Moment hierarchy for the transverse-field Ising ferromagnet on the pendant-spin simple cubic lattice, J = (−1, −1), h = 2.5

Spins 1/2 with Pauli matrices X, Y, Z sit on the infinite simple cubic lattice with one extra site hanging from every site. Its 3D cell has two sites (A, B), and A(1,0,0) is A shifted by (1,0,0) cells. Each cell's four bonds form two symmetry classes:
class 1, J₁ = −1: A–A(1,0,0), A–A(0,1,0), A–A(0,0,1) (making a connected net)
class 2, J₂ = −1: A–B (to the pendant sites, making dimers)
H = Σ J ZᵢZⱼ − h Σ Xᵢ counts each bond once, with h = 2.5. Bound the ground-state energy per site, e.

Bounds and proved ranges are rounded outwards (lower ends down, upper ends up). Gaps and percentages come from the printed numbers.

Let z₁, z₂ be the means of ⟨ZZ⟩ over each class and x(A), x(B) those of ⟨X⟩ over each letter's sites. Then e = −1.5 z₁ − 0.5 z₂ − 1.25 x(A) − 1.25 x(B). Squares give a first bound. Products are symmetrized, so that anticommuting strings cancel, and a string outside H is bounded by ±1.
Call A site 0 and A(1,0,0), A(−1,0,0), A(0,1,0), A(0,−1,0), A(0,0,1), A(0,0,−1), B sites 1 to 7, with T₁ = Z₀Z₁+Z₀Z₂+Z₀Z₃+Z₀Z₄+Z₀Z₅+Z₀Z₆, T₂ = Z₀Z₇ and T₃ = X₀. For V = −1.6 + 0.2 T₁ + T₃,
  0 ≤ V² = 2.56 − 0.64 T₁ − 3.2 T₃ + 0.04 T₁² + 0.4 T₁T₃ + T₃².
On average T₁ = 6z₁, T₃ = x(A), T₁² ≤ 36, T₁T₃ = 0 and T₃² = 1, so −3.84 z₁ − 3.2 x(A) ≥ −5.
Call B site 0 and A site 1, with T₁ = Z₀Z₁ and T₂ = X₀. For V = −1.1 + 0.4 T₁ + T₂,
  0 ≤ V² = 1.21 − 0.88 T₁ − 2.2 T₂ + 0.16 T₁² + 0.8 T₁T₂ + T₂².
On average T₁ = z₂, T₂ = x(B), T₁² = 1, T₁T₂ = 0 and T₂² = 1, so −0.88 z₂ − 2.2 x(B) ≥ −2.37.
Multiplying by 0.390625 and 25/44 and adding gives e ≥ −3.2998.

Any state bounds e from above. These repeat a unit along the given cell vectors, perhaps with commuting or disjoint gates on top, so that interval arithmetic can evaluate them on the infinite lattice.
optimized unit | repeated by | e ≤
two unentangled spins | (1,0,0) (0,1,0) (0,0,1) | −3.0914
two spins with 4 commuting gates exp(−iθSᶻSᶻ), one a bond, in local axes | (1,0,0) (0,1,0) (0,0,1) | −3.0973
one 16-site cluster | (2,0,0) (0,2,0) (0,0,2) | −3.0964
one 16-site cluster joined by two 4-site gates | (2,0,0) (1,0,−2) (0,2,0) | −3.0971

The matrix ⟨P†Q⟩ over any list of operators is positive semidefinite in every state. A ground state averaged over symmetries keeps its energy, so entries can be equated under translations and 48 point operations, and many vanish or coincide by spin symmetries and time reversal. Optimizing over the remaining entries, or moments, is a semidefinite program, whose dual certificate is verified in interval arithmetic. Lists are centred on A and B, with 1 included, and reach is the sum of an operator's sites' distances from the centre, in bonds. For example, with A, A(1,0,0), B, A(−1,0,0) as sites 0 to 3, the matrix's real part includes
P \ Q | Z₀ | Z₁ | Z₂ | Z₃ | iY₀
Z₀ | 1 | z₁ | z₂ | z₁ | x(A)
Z₁ | z₁ | 1 | ⟨Z₁Z₂⟩ | ⟨Z₁Z₃⟩ | 0
Z₂ | z₂ | ⟨Z₁Z₂⟩ | 1 | ⟨Z₁Z₂⟩ | 0
Z₃ | z₁ | ⟨Z₁Z₃⟩ | ⟨Z₁Z₂⟩ | 1 | 0
iY₀ | x(A) | 0 | 0 | 0 | 1

rung | operators added (how many at each centre) | moments | e ≥ | relative gap to −3.0973 | uncertified z₁, z₂, x(A), x(B) | seconds
1 | X, Y, Z to reach 1 (24+6); H's own bond strings to reach 1 (7+1) | 21 | −3.1436 | 1.5% | 0.81, 0.35, 0.47, 0.94 | <0.1
2 | other Pauli strings on bonds to reach 1 (56+8) | 34 | −3.1179 | 0.67% | 0.81, 0.33, 0.45, 0.94 | <0.1
3 | products of spins two steps apart to reach 2 (405+54) | 742 | −3.0996 | 0.074% | 0.83, 0.33, 0.41, 0.94 | 3
4 | X, Y, Z to reach 2 (96+24); H's own bond strings to reach 3 (43+7); other Pauli strings on bonds to reach 3 (344+56) | 2029 | −3.0985 | 0.039% | 0.83, 0.33, 0.41, 0.94 | 15

Starting from rung 3's −3.0996, each group of operators is either dropped or extended by one shell, and the extensions' gains were used to choose rung 4:
operators | e ≥ if dropped | next reach (how many) | moments | e ≥ if extended
X, Y, Z | −3.0998 | 2 (96+24) | 835 | −3.0995
H's own bond strings | −3.0997 | 3 (43+7) | 883 | −3.0995
other Pauli strings on bonds | −3.1009 | 3 (344+56) | 1654 | −3.0986
products of spins two steps apart | −3.1179 | not run | – | –
Dropping products of spins two steps apart costs most, 0.0183 or 796% of that rung's gap. Of the extensions that were run, that of other Pauli strings on bonds gains most, 0.001 or 43% of that rung's gap. Adding other Pauli strings on bonds gained 0.0257 at first, but only 0.0013 of that is lost by dropping them now.

Rung 4 raises the −3.2998 worked out above to −3.0985, with a separate certificate that isn't printed. So −3.0985 ≤ e ≤ −3.0973. Quantum Monte Carlo on 1024 sites at temperature 1/10 gives an uncertified −3.0970 ± 0.0007, which is 0.0003 above the upper bound, but within its error of it. Minimizing and maximizing a mean under rung 3 and e ≤ −3.0973 bounds it too.
symmetry-averaged mean | rung 4, uncertified | best trial state | proved range
z₁ | 0.833 | 0.836 | 0.797 to 0.862
z₂ | 0.330 | 0.329 | 0.277 to 0.381
x(A) | 0.408 | 0.405 | not run
x(B) | 0.939 | 0.939 | 0.917 to 0.958
ZZ on A–A(1,1,0) (2 steps) | 0.830 | not run | 0.793 to 0.861
ZZ on A–B(1,0,0) (2 steps) | 0.311 | not run | 0.258 to 0.362
ZZ on A–A(1,1,1) (3 steps) | 0.830 | not run | 0.791 to 0.862
ZZ on A–B(1,1,0) (3 steps) | 0.310 | not run | not run
ZZ on A–B(1,1,1) (4 steps) | 0.310 | not run | not run

At other values of h, rung 3 and a state with commuting gates, its repeating unit and angles chosen afresh for each row, give these bounds, beside the rung's uncertified means:
h | e ≥ | e ≤ | relative gap | z₁ | z₂ | x(A) | x(B) | ZZ on A–A(1,1,0)
1 | −2.2449 | −2.2448 | 0.0045% | 0.98 | 0.70 | 0.15 | 0.71 | 0.98
1.5 | −2.4890 | −2.4886 | 0.016% | 0.94 | 0.53 | 0.23 | 0.84 | 0.94
2 | −2.7773 | −2.7763 | 0.036% | 0.90 | 0.41 | 0.32 | 0.90 | 0.90
3 | −3.4516 | −3.4470 | 0.13% | 0.75 | 0.27 | 0.50 | 0.96 | 0.74
3.5 | −3.8313 | −3.8233 | 0.21% | 0.65 | 0.22 | 0.60 | 0.97 | 0.63
4.5 | −4.6720 | −4.6530 | 0.41% | 0.39 | 0.14 | 0.80 | 0.99 | 0.35